The three lowest ³Pᵉ levels of He, with all forces screened at κ = 0.004

Two electrons move in continuous space around a fixed nucleus of charge 2. In atomic units,
H = p₁²/2 + p₂²/2 − 2exp(−0.004r₁)/r₁ − 2exp(−0.004r₂)/r₂ + exp(−0.004r₁₂)/r₁₂.
The ³Pᵉ sector has L = 1, even parity and antisymmetry in the positions of 1 and 2. It has no s orbitals, so its continuum starts at E∞, the screened 2p energy of He⁺. Enclose its lowest levels E₁ ≤ E₂ ≤ E₃, relative to the binding energies Bₖ = E∞ − Eₖ, taking the bound on E₄ from a homotopy.

Bounds and the final ranges are rounded outwards (lower ends down, upper ends up), but Ritz values along the path to the nearest. Gaps, shortfalls and margins come from the printed numbers, unless stated otherwise.

The start. Dropping exp(−0.004r₁₂)/r₁₂ leaves H(0), two electrons in −2exp(−0.004r)/r. Counting nodes in interval arithmetic gives −0.4920398416 ≤ E∞ ≤ −0.4920398414. Every other orbital with l ≥ 1 lies above −0.22, and twice that exceeds E∞, so below E∞ one electron stays in 2p. Screening raises a level by between 0 and 0.008:
orbital | Coulomb | screened ≥ | Coulomb + 0.008
2p | −0.50000 | −0.49204 | −0.49200
3p | −0.22222 | −0.21433 | −0.21422
4p | −0.12500 | −0.11719 | −0.11700
5p | −0.08000 | −0.07229 | −0.07200
6p | −0.05556 | −0.04797 | −0.04756
7p | −0.04082 | −0.03337 | −0.03282
8p | −0.03125 | −0.02397 | −0.02325
9p | −0.02469 | −0.01759 | −0.01669
10p | −0.02000 | −0.01309 | −0.01200
11p | −0.01653 | −0.00982 | −0.00853
12p | −0.01389 | −0.00740 | −0.00589
Adding E∞, the lowest ³Pᵉ levels of H(0) are at least −0.98408 (2p²), −0.70637 (2p3p), −0.60923 (2p4p), −0.56433 (2p5p), −0.54001 (2p6p), −0.52541 (2p7p), −0.51601 (2p8p), −0.50963 (2p9p), −0.50513 (2p10p), −0.50186 (2p11p) and −0.49944 (2p12p).

The homotopy. H(t) = H(0) + t exp(−0.004r₁₂)/r₁₂ increases with t, so a lower bound on a level holds for all later t. Each step picks a t at which level j is still under the known bound ρ on level j + 1, and bounds level j by Temple's inequality, Eⱼ ≥ ⟨H⟩ − σ²/(ρ − ⟨H⟩), for a function of 123 terms with variance σ². It starts from H(0)'s level 9, and rounds each bound down:
t | known | ⟨H(t)⟩ | σ² | new
0.24 | E₉ ≥ −0.50513 | −0.505220 | 1.52e-8 | E₈ ≥ −0.50539
0.46 | E₈ ≥ −0.50539 | −0.505587 | 3.36e-8 | E₇ ≥ −0.50576
0.675 | E₇ ≥ −0.50576 | −0.506011 | 4.39e-8 | E₆ ≥ −0.50619
0.89 | E₆ ≥ −0.50619 | −0.506412 | 4.50e-8 | E₅ ≥ −0.50662
1 | E₅ ≥ −0.50662 | −0.510544 | 5.48e-8 | E₄ ≥ −0.51056
So the index falls from 9 to 4, and that level's Ritz value at t = 1 is −0.51054.

The lowest Ritz values along the path, in the homotopy's space of 123 terms:
t | E₁ | E₂ | E₃ | E₄ | E₅
0 | −0.98408 | −0.70636 | −0.60922 | −0.56432 | −0.54000
0.25 | −0.90549 | −0.66147 | −0.58360 | −0.54795 | −0.52877
0.5 | −0.83175 | −0.62132 | −0.56074 | −0.53345 | −0.51891
0.75 | −0.76278 | −0.58609 | −0.54081 | −0.52093 | −0.51048
1 | −0.69856 | −0.55593 | −0.52406 | −0.51054 | −0.50356

Temple and Lehmann. Take the bound on E₄ as ρ = −0.51056. No level lies between E₃ and ρ, so (H − E₃)(H + 0.51056) ≥ 0. Any ψ with ⟨H⟩ < −0.51056 and variance σ² then gives E₃ ≥ ⟨H⟩ − σ²/(−0.51056 − ⟨H⟩). Temple's bound uses the third Rayleigh–Ritz function, and Lehmann's the function that maximizes the right-hand side, among
ψ = AP(Ω) exp(−r₁ − 0.19r₂) + AP(Ω − 2) exp(−1.5r₁ − 1.5r₂) − (1 ↔ 2),
where wⱼ = xⱼ + iyⱼ, A = w₁z₂ − z₁w₂, and each P(n) is any polynomial of degree n in r₁, r₂, r₁₂ (absent for n < 0). The table gives the Ritz upper bound, that function's variance, the two lower bounds, and the gap from Lehmann to Ritz.
Ω | terms | Ritz | σ² | Temple | Lehmann | gap/B₃ | seconds
1 | 4 | −0.227 | 0.0421 | – | – | – | 0.1
2 | 11 | −0.51796 | 4.78e-4 | −0.583 | −0.5271 | 0.29 | 0.2
3 | 23 | −0.52192 | 8.88e-4 | −0.601 | −0.5245 | 0.081 | 0.5
4 | 42 | −0.52362 | 4.08e-4 | −0.555 | −0.52415 | 0.017 | 0.9
5 | 69 | −0.52400 | 8.43e-5 | −0.5303 | −0.52411 | 0.0034 | 2
6 | 106 | −0.524055 | 1.22e-5 | −0.52496 | −0.524091 | 0.0011 | 4
7 | 154 | −0.524061 | 1.51e-6 | −0.52418 | −0.524076 | 4.7e-4 | 7
Up to Ω = 1 the Ritz value exceeds −0.51056, so no lower bound is given. At Ω = 3, by the unrounded values, Lehmann gives up about 0.0067 in ⟨H⟩ to cut σ² from 8.88e-4 to 4.31e-5. Interval arithmetic certifies −0.524076 ≤ E₃ ≤ −0.524061, and the upper bound gives the scale B₃ ≈ 0.03202.

A certificate of 10 terms:
ψ = (1 − 0.755r₂ − 0.081r₁₂ + 0.135r₂² + 0.0192r₂r₁₂ − 0.0064r₂³ − 0.00107r₂²r₁₂ + 0.000046r₂⁴ − 0.000000176r₁r₂²r₁₂ + 0.00000618r₂²r₁₂²) A exp(−r₁ − 0.19r₂) − (1 ↔ 2)
has ⟨H⟩ ≈ −0.515272 and σ² ≈ 4.26e-5. Subtracting 4.26e-5/0.004712 gives E₃ ≥ −0.52432, which is 0.0081 B₃ short of the upper bound. Refitting without each term in turn, with unrounded coefficients, multiplies the shortfall by 1.3, 1.8, 1.3, 2.8, 1.5, 3.1, 1.4, 1.6, 1.0, 1.2.

Uncertified moments of three trial functions for E₃, where a cusp is the mean logarithmic slope of ψ/A at contact:
function | Ritz, Ω = 3 | Lehmann, Ω = 3 | Ritz, Ω = 7
⟨r₁⟩ = ⟨r₂⟩ | 12.97 | 18.64 | 11.33
⟨r₁₂⟩ | 23.62 | 34.87 | 20.38
⟨1/r₁₂⟩ | 0.05259 | 0.03055 | 0.06428
cusp in r₁ (Kato's value: −1) | −1.005 | −1.000 | −0.9992
cusp in r₁₂ (Kato's value: 0.25) | 0.217 | 0.157 | 0.249

Level 2. The lower bound on E₃, rounded down, now serves as ρ = −0.5241, with
ψ = AP(Ω) exp(−r₁ − 0.56r₂) + AP(Ω − 2) exp(−1.5r₁ − 1.5r₂) − (1 ↔ 2).
Ω | terms | Ritz | σ² | Temple | Lehmann | gap/B₂ | seconds
1 | 4 | −0.53417 | 0.00810 | −1.34 | −0.71 | 2.8 | 0.1
2 | 11 | −0.55410 | 6.96e-4 | −0.578 | −0.5615 | 0.12 | 0.3
3 | 23 | −0.55572 | 1.53e-4 | −0.5606 | −0.55644 | 0.011 | 0.7
4 | 42 | −0.555918 | 1.24e-5 | −0.55631 | −0.555972 | 8.5e-4 | 1
5 | 69 | −0.5559308 | 1.09e-6 | −0.555966 | −0.5559348 | 6.3e-5 | 2
6 | 106 | −0.55593159 | 6.18e-8 | −0.5559336 | −0.55593188 | 4.5e-6 | 5
7 | 154 | −0.555931629 | 4.74e-9 | −0.55593178 | −0.555931680 | 8.0e-7 | 7
At Ω = 2, by the unrounded values, Lehmann gives up about 7.0e-4 in ⟨H⟩ to cut σ² from 6.96e-4 to 2.37e-4. So −0.555931680 ≤ E₂ ≤ −0.555931629, and the upper bound gives the scale B₂ ≈ 0.06389.

A certificate of 9 terms:
ψ = (1 − 0.068r₁ + 0.19r₁₂ − 0.038r₂² − 0.046r₂r₁₂ − 0.00047r₂⁴ + 0.000081r₁r₂³) A exp(−r₁ − 0.56r₂) + (0.99 + 0.4r₂r₁₂) A exp(−1.5r₁ − 1.5r₂) − (1 ↔ 2)
has ⟨H⟩ ≈ −0.55556 and σ² ≈ 9.85e-5. Subtracting 9.85e-5/0.03146 gives E₂ ≥ −0.5587, which is 0.043 B₂ short of the upper bound. Refitted without each term in turn, the shortfall grows by factors of 6.5, 1.8, 3.7, 2.4, 3.9, 2.9, 1.1, 2.3, 1.5.

What mattered for E₂. With the space at Ω = 6 restricted in one way at a time, the unrounded bounds lie this far from the unrounded Ritz value at Ω = 7, in units of B₂:
restriction | terms | Ritz above | Lehmann below
full space | 106 | 4.9e-7 | 3.9e-6
without exp(−1.5r₁ − 1.5r₂) | 84 | 3.3e-6 | 2.5e-4
no r₁₂ in P | 37 | 0.017 | 0.071
even powers of r₁₂ in P | 64 | 2.4e-4 | 0.022
P linear in r₁₂ | 64 | 2.5e-5 | 0.0020
P quadratic in r₁₂ | 83 | 6.8e-7 | 4.9e-5

Level 1. The lower bound on E₂, rounded down, now serves as ρ = −0.556, with
ψ = AP(Ω) exp(−r₁ − r₂) + AP(Ω − 2) exp(−2.2r₁ − 2.2r₂) − (1 ↔ 2).
Ω | terms | Ritz | σ² | Temple | Lehmann | gap/B₁ | seconds
0 | 1 | −0.659 | 0.0257 | −0.91 | −0.91 | 1.2 | 0.06
1 | 3 | −0.694 | 0.00356 | −0.720 | −0.708 | 0.068 | 0.1
2 | 8 | −0.69824 | 4.16e-4 | −0.7012 | −0.69914 | 0.0044 | 0.3
3 | 16 | −0.698528 | 5.52e-5 | −0.69892 | −0.698622 | 4.6e-4 | 0.6
5 | 47 | −0.69856123 | 6.96e-7 | −0.6985662 | −0.6985626 | 6.6e-6 | 2
7 | 104 | −0.698561387 | 3.44e-9 | −0.698561412 | −0.698561398 | 5.3e-8 | 4
So −0.698561398 ≤ E₁ ≤ −0.698561387, and the upper bound gives the scale B₁ ≈ 0.2065.

A certificate of 8 terms:
ψ = (1 + 0.225r₁₂ + 0.0822r₂² − 0.011r₁r₂ − 0.006r₁₂² + 0.00924r₂³ − 0.0176r₁r₂² + 0.0122r₁r₂r₁₂) A exp(−r₁ − r₂) − (1 ↔ 2)
has ⟨H⟩ ≈ −0.698379 and σ² ≈ 4.45e-5. Subtracting 4.45e-5/0.142379 gives E₁ ≥ −0.69870, which is 6.7e-4 B₁ short of the upper bound. Refitted without each term in turn, the shortfall grows by factors of 280, 69, 7.9, 1.4, 2.1, 2.9, 9.3, 15.

Where the slack in E₁ is. By quadrature, each range of the larger distance holds these shares of the Ritz function's probability and variance:
max(r₁, r₂) | probability at Ω = 5 | σ² at Ω = 2 | σ² at Ω = 5
below 1 | 0.1% | 17.1% | 6.3%
1 to 2 | 4.9% | 21.2% | 27.0%
2 to 5 | 74.0% | 46.8% | 56.8%
5 to 10 | 20.8% | 13.9% | 7.4%
above 10 | 0.2% | 1.0% | 2.5%

What the starting level buys:
start at t = 0 | steps in t | E₄ ≥ | margin over E₃'s upper bound, in B₃
E₄ ≥ −0.56433 | none | −0.56433 | too low
E₅ ≥ −0.54001 | 0.375 | −0.54071 | too low
E₆ ≥ −0.52541 | 0.325, 0.64 | −0.52662 | too low
E₇ ≥ −0.51601 | 0.285, 0.56, 0.83 | −0.51759 | 0.20
E₈ ≥ −0.50963 | 0.26, 0.505, 0.745, 0.985 | −0.51138 | 0.40
E₉ ≥ −0.50513 | 0.24, 0.46, 0.675, 0.89, 1 | −0.51056 | 0.42
E₁₀ ≥ −0.50186 | 0.22, 0.425, 0.625, 0.815, 1, 1 | −0.51056 | 0.42
E₁₁ ≥ −0.49944 | 0.205, 0.395, 0.58, 0.755, 0.935, 1, 1 | −0.51056 | 0.42

What follows. One unit of energy is about 27.211 eV, and the approximate values come from the lower ends. The last 2 columns show how far each lower bound falls short of the best upper one, divided by that level's scale.
k | Bₖ | ≈ Bₖ in eV | H(0) | Lehmann
1 | 0.206521545 to 0.206521557 | 5.62 | 1.4 | 5.3e-8
2 | 0.063891787 to 0.063891839 | 1.74 | 2.4 | 8.0e-7
3 | 0.032021 to 0.032037 | 0.871 | 2.7 | 4.7e-4
The fourth ³Pᵉ level is bound by at most 0.019.